A quantum Hall bilayer at total filling 1/2 of a Landau level that is 75% n = 1 and 25% n = 0, with bare Coulomb repulsion

Spin-polarized electrons, half in each of two infinite planes, are confined to a Landau level that is 75% n = 1 and 25% n = 0, at total filling ν = 1/2, with no tunnelling. Lengths are in magnetic lengths ℓ, and energies in e²/ℓ. The pair potential is v(r) = 1/r, with transform v̂(k) = 2π/k. The level's form factor is F = 1 − (3/8)x, with x = k². Between the layers it is v_o = v(√(r² + d²)), for separations d = 0.2, 0.6 and 2. We bound ε, the least interaction energy per particle less the uniform mean field, in this projected model.

Bounds are rounded outwards: lower ones and their terms down, and upper ones (the trial states' energies) up. Gaps and percentages come from the printed numbers.

A particle has on average aₘ ≥ 0 partners of relative angular momentum m in its own layer, and bₘ ≥ 0 in the other. The guiding centres Rⱼ have three nonnegative structure factors s = ⟨|Σⱼσⱼ exp(ik·Rⱼ)|²⟩/N, averaged over angles. In s₊, σ = 1 and the mean density's peak is removed; in s₋, σ = ±1 by layer; and in sₓ, σ flips the layer. With [f] = ∫s f exp(−x/2) dx, x = k² and Laguerre's Lₘ(x),

aₘ = 1/2 − 2(−1)ᵐ + ([Lₘ]₊ + [Lₘ]₋)/2, bₘ = 1/2 + ([Lₘ]₊ − [Lₘ]₋)/2, [Lₘ]ₓ = (−1)ᵐ(2 − bₘ).

The last relation holds because swapping a pair's labels is, by the statistics, swapping its positions. Likewise aₘ = 0 for even m. With U_± = F²(v̂ ± v̂_o)/(8π), ε = ε₀ + ([U₊]₊ + [U₋]₋)/2, where ε₀ = −½∫(U₊ + U₋) exp(−x/2) dx = −0.42104, rounded down. Since s ≥ 0, any W ≤ U has [W] ≤ [U], and any Y ≥ 0 has [Y] ≥ 0. A certificate is a W whose moment the constraints bound from below. Interval arithmetic proves each inequality for all x > 0.

d = 0.2.
W₊ = 0.0358L₀ + 0.0093L₁ + 0.03335L₂ + 0.00255L₃ = 0.081 − 0.08365x + 0.041x²/2 − 0.00255x³/6 ≤ U₊
W₋ = 0.024L₀ + 0.0093L₁ + 0.01185L₂ + 0.00075L₃ = 0.0459 − 0.03525x + 0.0141x²/2 − 0.00075x³/6 ≤ U₋
Y = 0.0001L₀ ≥ 0

x | 0.5 | 1 | 1.4 | 2 | 3.2 | 4 | 6.8 | 10
U₊ | 0.4360 | 0.1776 | 0.0853 | 0.0194 | 0.0095 | 0.0522 | 0.3671 | 0.9155
W₊ | 0.0442 | 0.0174 | 0.0029 | −0.0077 | 0.0093 | 0.0472 | 0.3265 | 0.8695
U₋ | 0.0308 | 0.0177 | 0.0100 | 0.0027 | 0.0017 | 0.0103 | 0.0936 | 0.2802
W₋ | 0.0300 | 0.0176 | 0.0100 | 0.0026 | 0.0012 | 0.0097 | 0.0929 | 0.2734
Y | 0.0001 | 0.0001 | 0.0001 | 0.0001 | 0.0001 | 0.0001 | 0.0001 | 0.0001

So [W₊]₊ + [W₋]₋ − [Y]ₓ = 0.166 − 0.162ν + 0.0119b₀ + 0.0186a₁ + 0.0215b₂ + 0.0033a₃ + 0.0018b₃, and ε ≥ −0.4211 + 0.0425 = −0.3786.

d = 0.6.
W₊ = 0.064L₀ + 0.0246L₁ + 0.03215L₂ + 0.0036L₃ = 0.12435 − 0.0997x + 0.04295x²/2 − 0.0036x³/6 ≤ U₊
W₋ = 0.0579L₀ + 0.0246L₁ + 0.02615L₂ + 0.0036L₃ = 0.11225 − 0.0877x + 0.03695x²/2 − 0.0036x³/6 ≤ U₋
Y = 0.0001L₀ ≥ 0

x | 0.5 | 1 | 1.6 | 2.8 | 4 | 6.9 | 11.7 | 15
U₊ | 0.3861 | 0.1513 | 0.0464 | 0.0005 | 0.0407 | 0.2894 | 0.9464 | 1.516
W₊ | 0.0798 | 0.0455 | 0.0173 | 0.0004 | 0.0308 | 0.2617 | 0.9366 | 1.436
U₋ | 0.0807 | 0.0441 | 0.0168 | 0.0002 | 0.0218 | 0.1903 | 0.7310 | 1.246
W₋ | 0.0729 | 0.0424 | 0.0168 | −0.0016 | 0.0187 | 0.1896 | 0.6542 | 0.9286
Y | 0.0001 | 0.0001 | 0.0001 | 0.0001 | 0.0001 | 0.0001 | 0.0001 | 0.0001

So [W₊]₊ + [W₋]₋ − [Y]ₓ = 0.2474 − 0.2487ν + 0.0062b₀ + 0.0492a₁ + 0.006b₂ + 0.0072a₃, and ε ≥ −0.4211 + 0.0615 = −0.3596.

d = 2.
W₊ = 0.091L₀ + 0.041L₁ + 0.037L₂ + 0.0065L₃ = 0.1755 − 0.1345x + 0.0565x²/2 − 0.0065x³/6 ≤ U₊
W₋ = 0.09L₀ + 0.041L₁ + 0.037L₂ + 0.0065L₃ = 0.1745 − 0.1345x + 0.0565x²/2 − 0.0065x³/6 ≤ U₋

x | 0.5 | 1 | 1.9 | 2.1 | 4 | 8 | 8.1 | 15
U₊ | 0.2901 | 0.1109 | 0.0159 | 0.0082 | 0.0318 | 0.3548 | 0.3659 | 1.381
W₊ | 0.1152 | 0.0682 | 0.0145 | 0.0076 | 0.0202 | 0.3528 | 0.3638 | 0.8580
U₋ | 0.1767 | 0.0844 | 0.0140 | 0.0074 | 0.0307 | 0.3523 | 0.3634 | 1.380
W₋ | 0.1142 | 0.0672 | 0.0135 | 0.0066 | 0.0192 | 0.3518 | 0.3628 | 0.8570

So [W₊]₊ + [W₋]₋ = 0.32 − 0.351ν + 0.001b₀ + 0.082a₁ + 0.013a₃, and ε ≥ −0.42104 + 0.07225 = −0.34879.

Upper bounds come from Hartree–Fock states. In a coherent one every electron is in the layers' even superposition, and in a staggered one each layer has its own shifted copy of the pattern.

State | d = 0.2 | d = 0.6 | d = 2
coherent uniform occupation | −0.197 | −0.179 | −0.1500
coherent stripes | −0.321 (period 4.4) | −0.297 (period 4.5) | −0.2505 (period 4.5)
coherent triangular Wigner crystal | −0.327 | −0.303 | −0.2562
coherent triangular crystal of 2-particle bubbles | −0.326 | −0.302 | −0.2552
coherent triangular crystal of 3-particle bubbles | −0.313 | −0.291 | −0.2476
staggered stripes | −0.313 (period 8.7) | −0.287 (period 6.9) | −0.2778 (period 4.9)
staggered triangular Wigner crystal | −0.317 | −0.316 | −0.3146
staggered square Wigner crystal | −0.321 | −0.317 | −0.3120
staggered square crystal of 2-particle bubbles | −0.314 | −0.295 | −0.2638

Optimized lower bounds follow, first from the pair constraints up to a given m, and last with one group of them left out.

Constraints | d = 0.2 | d = 0.6 | d = 2 | Time
s ≥ 0 alone | −0.422 | −0.422 | −0.4211 | –
m ≤ 1 | −0.422 | −0.422 | −0.4211 | 0.09 s
m ≤ 3 | −0.379 | −0.360 | −0.3479 | 0.1 s
m ≤ 5 | −0.378 | −0.359 | −0.3436 | 0.2 s
m ≤ 7 | −0.377 | −0.359 | −0.3435 | 0.2 s
m ≤ 11 | −0.377 | −0.359 | −0.3432 | 0.3 s
m ≤ 15 | −0.376 | −0.358 | −0.3429 | 0.5 s
m ≤ 19 | −0.376 | −0.358 | −0.3428 | 0.7 s
m ≤ 19 without the statistics' zeros | −0.378 | −0.358 | −0.3433 | –
m ≤ 18 without aₘ ≥ 0 | −0.385 | −0.379 | −0.3753 | –
m ≤ 19 without bₘ ≥ 0 | −0.392 | −0.363 | −0.3436 | –
m ≤ 19 without sₓ ≥ 0 | −0.376 | −0.358 | −0.3428 | –

With gaps relative to the best trial energy:
At d = 0.2, −0.376 ≤ ε ≤ −0.327 (15%).
At d = 0.6, −0.358 ≤ ε ≤ −0.317 (13%).
At d = 2, −0.3428 ≤ ε ≤ −0.3146 (9.0%).

The first amplitudes at the relaxations' optima are uncertified, and 0 means under 0.0005.

m | 0 | 1 | 2 | 3 | 4 | 5 | 6 | 7
pseudopotential Vₘ in a layer | 0.647 | 0.469 | 0.409 | 0.304 | 0.258 | 0.228 | 0.207 | 0.191
d = 0.2, Vₘ across | 0.598 | 0.449 | 0.384 | 0.301 | 0.257 | 0.228 | 0.207 | 0.191
d = 0.2, aₘ | 0 | 0 | 0 | 0.18 | 0 | 2.68 | 0 | 0.04
d = 0.2, bₘ | 0 | 0.74 | 0 | 0.67 | 3.30 | 0 | 0 | 0
d = 0.6, Vₘ across | 0.515 | 0.409 | 0.347 | 0.290 | 0.251 | 0.225 | 0.205 | 0.190
d = 0.6, aₘ | 0 | 0 | 0 | 0 | 0 | 2.49 | 0 | 1.20
d = 0.6, bₘ | 0 | 0.95 | 0 | 0.003 | 3.64 | 0.11 | 0 | 0
d = 2, Vₘ across | 0.335 | 0.294 | 0.262 | 0.237 | 0.217 | 0.200 | 0.187 | 0.175
d = 2, aₘ | 0 | 0 | 0 | 0 | 0 | 0.68 | 0 | 5.22
d = 2, bₘ | 0 | 1.28 | 0 | 0.11 | 2.30 | 0.61 | 0 | 0